The best shape of cluster for the spinless model with two repulsions on the square-kagome lattice at n = 1/2

Spinless fermions move on an infinite two-dimensional lattice with sites A, B, C, D, E and F in each cell. Each cell's bonds, with the far end's cell offset in brackets, are of three types:
  α: A–B, A–C, B–D, C–D, with t = 1, V = 2
  β: A–E, A–F, B–E, C–F, E–C(1,0), E–D(1,0), F–B(0,1), F–D(0,1), with t = 1, V = 2
  γ (farther pairs): A–D, B–C, with t = 0, V = 0.5
Coordination numbers are 5 for A, B, C and D, and 4 for E and F.

  H = Σ_bonds [−t T_ij + V q_i q_j],

with T_ij = c†_i c_j + h.c. and q_i = n_i − ½. There are n = 1/2 fermions per site, or 3 per cell, and e is the ground-state energy per site.

Which of these clusters of six sites gives the highest lower bound on e? Sites are named by position, so B10 is site B of cell (1,0).
  (a) A00 D00 E00 A10 C10 E10
  (b) A00 B00 D00 F00 A01 D01
  (c) A01 B01 E01 F10 A11 D11
  (d) A00 B00 C00 E00 A10 D10
  (e) A00 B00 C00 E00 A10 C10
  (f) A00 B00 C00 E00 C10 D10
  (g) A00 B00 C00 D00 E00 C10
  (h) E00 A10 B10 C10 D10 E10
  (i) A00 B00 C00 D00 E00 F00

Bounds are rounded outwards (lower ones down, upper ones up), and a tiny safety margin can shift even round values. Gaps come from the printed numbers.

Averaging a ground state over the lattice's symmetries keeps its energy and gives equivalent terms equal means. The equivalent sites are A ~ B ~ C ~ D and E ~ F. So if a cluster operator h has the same total coefficient, for each type of term, as one cell of H − μ Σ q_i, then 6e = ⟨h⟩, which is at least the lowest level λ of h over all sectors of particle number. Each bound has its own best μ, and a cluster's means refer to a mixture of the lowest states of h with the right density. A cell has four α bonds, eight β bonds and two γ bonds, so with the sites numbered as listed, equal weights are:
cluster | bonds | shape | weight of a bond (α, β, γ) | of a site (A, E)
(a) | α 45, β 13 35 46, γ 12 | path | 4, 8/3, 2 | 1, 1
(b) | α 12 23, β 14 46, γ 13 56 | triangle, three dangling sites | 2, 4, 1 | 4/5, 2
(c) | α 12, β 13 23 36 46, γ 56 | triangle, three dangling sites | 4, 2, 2 | 1, 1
(d) | α 12 13, β 14 24 46, γ 23 56 | two triangles, two dangling sites | 2, 8/3, 1 | 4/5, 2
(e) | α 12 13 56, β 14 24 46, γ 23 | two triangles, two dangling sites | 4/3, 8/3, 2 | 4/5, 2
(f) | α 12 13 56, β 14 24 45 46, γ 23 | three triangles | 4/3, 2, 2 | 4/5, 2
(g) | α 12 13 24 34, β 15 25 56, γ 14 23 | five triangles, one dangling site | 1, 8/3, 1 | 4/5, 2
(h) | α 23 24 35 45, β 14 15 26 36, γ 25 34 | six triangles | 1, 2, 1 | 1, 1
(i) | α 12 13 24 34, β 15 16 25 36, γ 14 23 | six triangles | 1, 2, 1 | 1, 1

Upper bounds come from trial states. Uncorrelated sites, filled at random, have energy 0. A Hartree–Fock state with about equal densities on equivalent sites gives e ≤ −1.0922. Separate strips holding 13/14 of the bonds, in matrix-product states of bond dimension 50, give e ≤ −1.0703. A gap is the distance from a lower bound to −1.0922, relative to the energy 1.0922 gained over the uncorrelated sites.

Each bound is at its best μ. N lists the particle numbers in one optimal mixture, with uncertified probabilities.
cluster | equal weights | optimized weights | gap | N | seconds
(a) | −1.9403 | −1.8948 | 73% | 3 | <0.1
(b) | −1.9420 | −1.8786 | 72% | 2 (0.352), 3 (0.295), 4 (0.353) | <0.1
(c) | −1.7936 | −1.3637 | 25% | 2 (0.12), 3 (0.76), 4 (0.12) | <0.1
(d) | −1.5733 | −1.3424 | 23% | 2 (0.113), 3 (0.733), 4 (0.154) | <0.1
(e) | −1.6239 | −1.3423 | 23% | 2 (0.13), 3 (0.70), 4 (0.17) | 0.1
(f) | −1.4342 | −1.2903 | 18% | 3 (0.97), 4 (0.03) | <0.1
(g) | −1.4569 | −1.3080 | 20% | 2 (0.04), 3 (0.86), 4 (0.10) | <0.1
(h) | −1.5599 | −1.3419 | 23% | 2 (0.134), 3 (0.732), 4 (0.134) | <0.1
(i) | −1.5613 | −1.2933 | 18% | 2 (0.20), 3 (0.60), 4 (0.20) | <0.1

Cluster (f) is best either way. More bonds do not settle it: (h) has 10, against 8 in (f). Reweighting helps (c) most, by 0.4299.

The weights of (a), at μ = 0, round to
  h = −4 T_45 − 2.34 T_13 − 3.74 T_35 − 1.92 T_46 + 8 q_4 q_5 + 3.27 q_1 q_3 + 9.06 q_3 q_5 + 3.67 q_4 q_6 + q_1 q_2.
With 0, 1, 2, … fermions the lowest levels are about 6.25, −6.80, −11.09, −11.369, −11.09, −6.80, 6.25. The proved minimum gives e ≥ −11.3688/6 = −1.8948.

The weights of (i), at μ = 2.03, round to
  h = −4(T_12 + T_13)/2 − 4.83(T_15 + T_16)/2 − 3.17(T_25 + T_36)/2 + 8(q_1 q_2 + q_1 q_3)/2 + 8.8(q_1 q_5 + q_1 q_6)/2 + 7.2(q_2 q_5 + q_3 q_6)/2 + 0.04 q_1 q_4 + 0.96 q_2 q_3 − 3.99 q_1 − 4.12(q_2 + q_3)/2 − 0.01 q_4 − 4.06(q_5 + q_6)/2.
The levels are about 12.34, −2.74, −7.754, −7.762, −7.765, −7.16, 0.16. The proved minimum gives e ≥ −7.7646/6 = −1.2941. A separate certificate, not shown, has less rounded coefficients, and its own minimum over all particle numbers gives −1.2933.

For (f), at μ = 2.07, h is the sum over rows of the coefficient times the average of the operators.
operators | equal share | mean at equal shares (uncertified) | optimized coefficient, rounded
T_ij on α bonds, total −4:
  T_12 | 1/3 | 0.42 | −3
  T_13 | 1/3 | 0.75 | −0.13
  T_56 | 1/3 | 0.82 | −0.87
T_ij on β bonds, total −8:
  T_14 | 1/4 | 0.40 | −3.22
  T_24 | 1/4 | 0.68 | −2.91
  T_45, T_46 | 1/2 | 0.42 | −1.87
q_i q_j on α bonds, total 8:
  q_1 q_2 | 1/3 | −0.04 | 2.57
  q_1 q_3 | 1/3 | −0.17 | 1.54
  q_5 q_6 | 1/3 | −0.16 | 3.89
q_i q_j on β bonds, total 16:
  q_1 q_4 | 1/4 | −0.06 | 2.24
  q_2 q_4 | 1/4 | −0.12 | 2.41
  q_4 q_5, q_4 q_6 | 1/2 | −0.05 | 11.35
q_i on A, B, C and D, total −8.28:
  q_1 | 1/5 | −0.10 | −2.83
  q_2 | 1/5 | 0.04 | −2.84
  q_3 | 1/5 | 0.25 | 0.28
  q_5, q_6 | 2/5 | −0.09 | −2.89
The terms that leave no choice add q_2 q_3 − 4.14 q_4.
The levels are about 12.46, −2.84, −7.67, −7.743, −7.744, −6.35, 0.04. The proved minimum gives e ≥ −7.7441/6 ≥ −1.2907. A separate certificate with less rounded coefficients gives −1.2903. Equal weights let ⟨T_56⟩ exceed ⟨T_12⟩ by 0.40, and the optimum brings both to about 0.51.

The gap 0.1981 of (f) splits among the terms of H by the difference of their uncertified means:
term | coefficient per site | mean in the bound | in the best trial state | part of the gap
T_ij on α bonds | −2/3 | 0.5094 | 0.4164 | 0.062
T_ij on β bonds | −4/3 | 0.4797 | 0.4488 | 0.041
q_i q_j on α bonds | 4/3 | −0.0815 | −0.0381 | 0.058
q_i q_j on β bonds | 8/3 | −0.0718 | −0.0609 | 0.029
q_i q_j on γ bonds | 1/6 | −0.0655 | −0.0191 | 0.008

Two shapes can share H, each adding its own λ. Pairing (f) with (h) gives −1.2536, with (i) −1.2617 and with (g) −1.2634, and pairing it with (a), (b), (c), (d) or (e) gains nothing at this precision.

Result: −1.2536 ≤ e ≤ −1.0922, a gap of 15%. The lower bound comes from pairing (f) with (h), by a separate certificate that is not shown.

With V set to zero, the optimized bounds become (a) −1.3334, (b) −1.3450, (c) −1.0001, (d) −1.0001, (e) −1.0001, (f) −1.0001, (g) −0.9980, (h) −1.0001 and (i) −1.0001, so now (g) is best.